Testing a trial state with one node for a three-term power-law potential in three dimensions

(a) A particle in three dimensions has H = −∇² + V with V = r − 16/r + 6/r² (ħ²/2m = 1). E₀ < E₁ < … are its levels with angular momentum ℓ = 2. Writing ψ = r²Yf(r), with Y a spherical harmonic, makes f a radial function in 7 dimensions, with ∇²f = f″ + 6f′/r and weight r⁶. The state f = (r − 7/4)φ with φ = r² e^(−3r) has as many nodes as the eigenfunction of E₁, and mean energy C. Prove or refute the claim E₁ ≤ C.
(b) As in (a), with V = 2r − 16/r + 6/r², f = (r − 5/3)φ and φ = r³ e^(−4r).
(c) As in (a), with V = 4r − 16/r + 6/r², f = (r − 7/5)φ and φ = r e^(−3r).

Bounds are rounded outwards (lower ones down, upper ones up), and C is rounded towards E₁. Gaps and percentages come from the rounded numbers as printed.

(a) The variational principle covers the trial state only if it is orthogonal to the exact lowest state. Here f′/φ = −3r + 33/4 − 7/(2r). Averaging over the normalized φ², ⟨rⁿ⁺¹⟩/⟨rⁿ⟩ = (n + 11)/6, so ⟨1/r²⟩ = 2/5, ⟨1/r⟩ = 3/5, ⟨r⟩ = 11/6, ⟨r²⟩ = 11/3 and ⟨r³⟩ = 143/18. Then
  norm = ⟨r² − 7r/2 + 49/16⟩ = 11/3 − 77/12 + 49/16 = 5/16
  kinetic = ⟨9r² − 99r/2 + 1425/16 − 231/(4r) + 49/(4r²)⟩ = 33 − 363/4 + 1425/16 − 693/20 + 49/10 = 25/16
  potential = ⟨r³ − 7r²/2 − 207r/16 + 62 − 70/r + 147/(8r²)⟩ = 143/18 − 77/6 − 759/32 + 62 − 42 + 147/20 = −1811/1440
so C = (25/16 − 1811/1440)/(5/16) = 439/450 > 0.975.

The Kratzer potential V₀ = 6/r² − 20/r has levels eₙ = −100/(n + 4)². Since
  r(V − V₀ − 4) = r² − 4r + 4 = (r − 2)² ≥ 0
min–max gives E₁ ≥ −4 + 4 = 0.

A second Ritz value is always an upper bound. Take φ = r² e^(−5r/2) and the orthogonal χ = (r − 11/5)φ. Matrix elements are taken as (g, Hh) = ∫(g′h′ + Vgh). Averaging over the normalized φ², ⟨rⁿ⁺¹⟩/⟨rⁿ⟩ = (n + 11)/5, so ⟨1/r²⟩ = 5/18, ⟨1/r⟩ = 1/2, ⟨r⟩ = 11/5, ⟨r²⟩ = 132/25 and ⟨r³⟩ = 1716/125. Then
  (φ, Hφ) = ⟨r + 25/4 − 26/r + 10/r²⟩ = 11/5 + 25/4 − 13 + 25/9 = −319/180
  (φ, Hχ) = ⟨r² + 81r/20 − 169/4 + 346/(5r) − 22/r²⟩ = 132/25 + 891/100 − 169/4 + 173/5 − 55/9 = 193/450
  (χ, Hχ) = ⟨r³ + 37r²/20 − 2683r/50 + 3413/20 − 4466/(25r) + 242/(5r²)⟩ = 1716/125 + 1221/125 − 29513/250 + 3413/20 − 2233/25 + 121/9 = 983/4500
  ‖χ‖² = ⟨r² − 22r/5 + 121/25⟩ = 132/25 − 242/25 + 121/25 = 11/25
The Ritz values solve (E + 319/180)(E − 983/1980) = 37249/89100, so E₀ ≤ −421/660 − √((1123/990)² + 37249/89100) < −1.943 and E₁ ≤ −421/660 + √((1123/990)² + 37249/89100) < 0.668. That is less than C, so the claim is true here.

So 0.000 ≤ E₁ ≤ 0.668, a gap of 25% of the spacing E₁ − E₀ (2.63). Numerically (uncertified) E₁ ≈ 0.6480. On the same scale the lower bound misses it by 25%, and the upper by 0.76%.

(b) Here f′/φ = −4r + 32/3 − 5/r. Averaging over the normalized φ², ⟨rⁿ⁺¹⟩/⟨rⁿ⟩ = (n + 13)/8, so ⟨1/r²⟩ = 16/33, ⟨1/r⟩ = 2/3, ⟨r⟩ = 13/8, ⟨r²⟩ = 91/32 and ⟨r³⟩ = 1365/256. Then
  norm = ⟨r² − 10r/3 + 25/9⟩ = 91/32 − 65/12 + 25/9 = 59/288
  kinetic = ⟨16r² − 256r/3 + 1384/9 − 320/(3r) + 25/r²⟩ = 91/2 − 416/3 + 1384/9 − 640/9 + 400/33 = 107/66
  potential = ⟨2r³ − 20r²/3 − 94r/9 + 178/3 − 580/(9r) + 50/(3r²)⟩ = 1365/128 − 455/24 − 611/36 + 178/3 − 1160/27 + 800/99 = −30995/38016
so C = (107/66 − 30995/38016)/(59/288) = 30637/7788 > 3.93.

The Kratzer potential V₀ = 6/r² − 24/r has levels eₙ = −144/(n + 4)². Since
  r(V − V₀ − 8) = 2r² − 8r + 8 = 2(r − 2)² ≥ 0
min–max gives E₁ ≥ −144/25 + 8 = 56/25.

Take φ = r² e^(−3r) and the orthogonal χ = (r − 11/6)φ. Averaging over the normalized φ², ⟨rⁿ⁺¹⟩/⟨rⁿ⟩ = (n + 11)/6, so ⟨1/r²⟩ = 2/5, ⟨1/r⟩ = 3/5, ⟨r⟩ = 11/6, ⟨r²⟩ = 11/3 and ⟨r³⟩ = 143/18. Then
  (φ, Hφ) = ⟨2r + 9 − 28/r + 10/r²⟩ = 11/3 + 9 − 84/5 + 4 = −2/15
  (φ, Hχ) = ⟨2r² + 16r/3 − 95/2 + 190/(3r) − 55/(3r²)⟩ = 22/3 + 88/9 − 95/2 + 38 − 22/3 = 5/18
  (χ, Hχ) = ⟨2r³ + 5r²/3 − 1085r/18 + 1907/12 − 1243/(9r) + 605/(18r²)⟩ = 143/9 + 55/9 − 11935/108 + 1907/12 − 1243/15 + 121/9 = 133/135
  ‖χ‖² = ⟨r² − 11r/3 + 121/36⟩ = 11/3 − 121/18 + 121/36 = 11/36
The Ritz values solve (E + 2/15)(E − 532/165) = 25/99, so E₀ ≤ 17/11 − √((277/165)² + 25/99) < −0.20 and E₁ ≤ 17/11 + √((277/165)² + 25/99) < 3.30. That is less than C, so the claim is true here.

So 2.24 ≤ E₁ ≤ 3.30, a gap of 31% of the spacing E₁ − E₀ (3.47). Numerically (uncertified) E₁ ≈ 3.248. On the same scale the lower bound misses it by 29%, and the upper by 1.5%.

(c) Here f′/φ = −3r + 31/5 − 7/(5r). Averaging over the normalized φ², ⟨rⁿ⁺¹⟩/⟨rⁿ⟩ = (n + 9)/6, so ⟨1/r²⟩ = 9/14, ⟨1/r⟩ = 3/4, ⟨r⟩ = 3/2, ⟨r²⟩ = 5/2 and ⟨r³⟩ = 55/12. Then
  norm = ⟨r² − 14r/5 + 49/25⟩ = 5/2 − 21/5 + 49/25 = 13/50
  kinetic = ⟨9r² − 186r/5 + 1171/25 − 434/(25r) + 49/(25r²)⟩ = 45/2 − 279/5 + 1171/25 − 651/50 + 63/50 = 89/50
  potential = ⟨4r³ − 56r²/5 − 204r/25 + 254/5 − 1204/(25r) + 294/(25r²)⟩ = 55/3 − 28 − 306/25 + 254/5 − 903/25 + 189/25 = 1/3
so C = (89/50 + 1/3)/(13/50) = 317/39 > 8.12.

The Kratzer potential V₀ = 6/r² − 28/r has levels eₙ = −196/(n + 4)². Since
  r(V − V₀ − 83/6) = 4r² − 83r/6 + 12 = 4(r − 83/48)² + 23/576 ≥ 0
min–max gives E₁ ≥ −196/25 + 83/6 = 899/150.

Take φ = r³ e^(−4r) and the orthogonal χ = (r − 13/8)φ. Averaging over the normalized φ², ⟨rⁿ⁺¹⟩/⟨rⁿ⟩ = (n + 13)/8, so ⟨1/r²⟩ = 16/33, ⟨1/r⟩ = 2/3, ⟨r⟩ = 13/8, ⟨r²⟩ = 91/32 and ⟨r³⟩ = 1365/256. Then
  (φ, Hφ) = ⟨4r + 16 − 40/r + 15/r²⟩ = 13/2 + 16 − 80/3 + 80/11 = 205/66
  (φ, Hχ) = ⟨4r² + 19r/2 − 70 + 83/r − 195/(8r²)⟩ = 91/8 + 247/16 − 70 + 166/3 − 130/11 = 173/528
  (χ, Hχ) = ⟨4r³ + 3r² − 1431r/16 + 829/4 − 1313/(8r) + 2535/(64r²)⟩ = 1365/64 + 273/32 − 18603/128 + 829/4 − 1313/12 + 845/44 = 6595/4224
  ‖χ‖² = ⟨r² − 13r/4 + 169/64⟩ = 91/32 − 169/32 + 169/64 = 13/64
The Ritz values solve (E − 205/66)(E − 6595/858) = 29929/56628, so E₀ ≤ 2315/429 − √((655/286)² + 29929/56628) < 3.00 and E₁ ≤ 2315/429 + √((655/286)² + 29929/56628) < 7.80. That is less than C, so the claim is true here.

So 5.99 ≤ E₁ ≤ 7.80, a gap of 38% of the spacing E₁ − E₀ (4.80). Numerically (uncertified) E₁ ≈ 7.717. On the same scale the lower bound misses it by 36%, and the upper by 1.7%.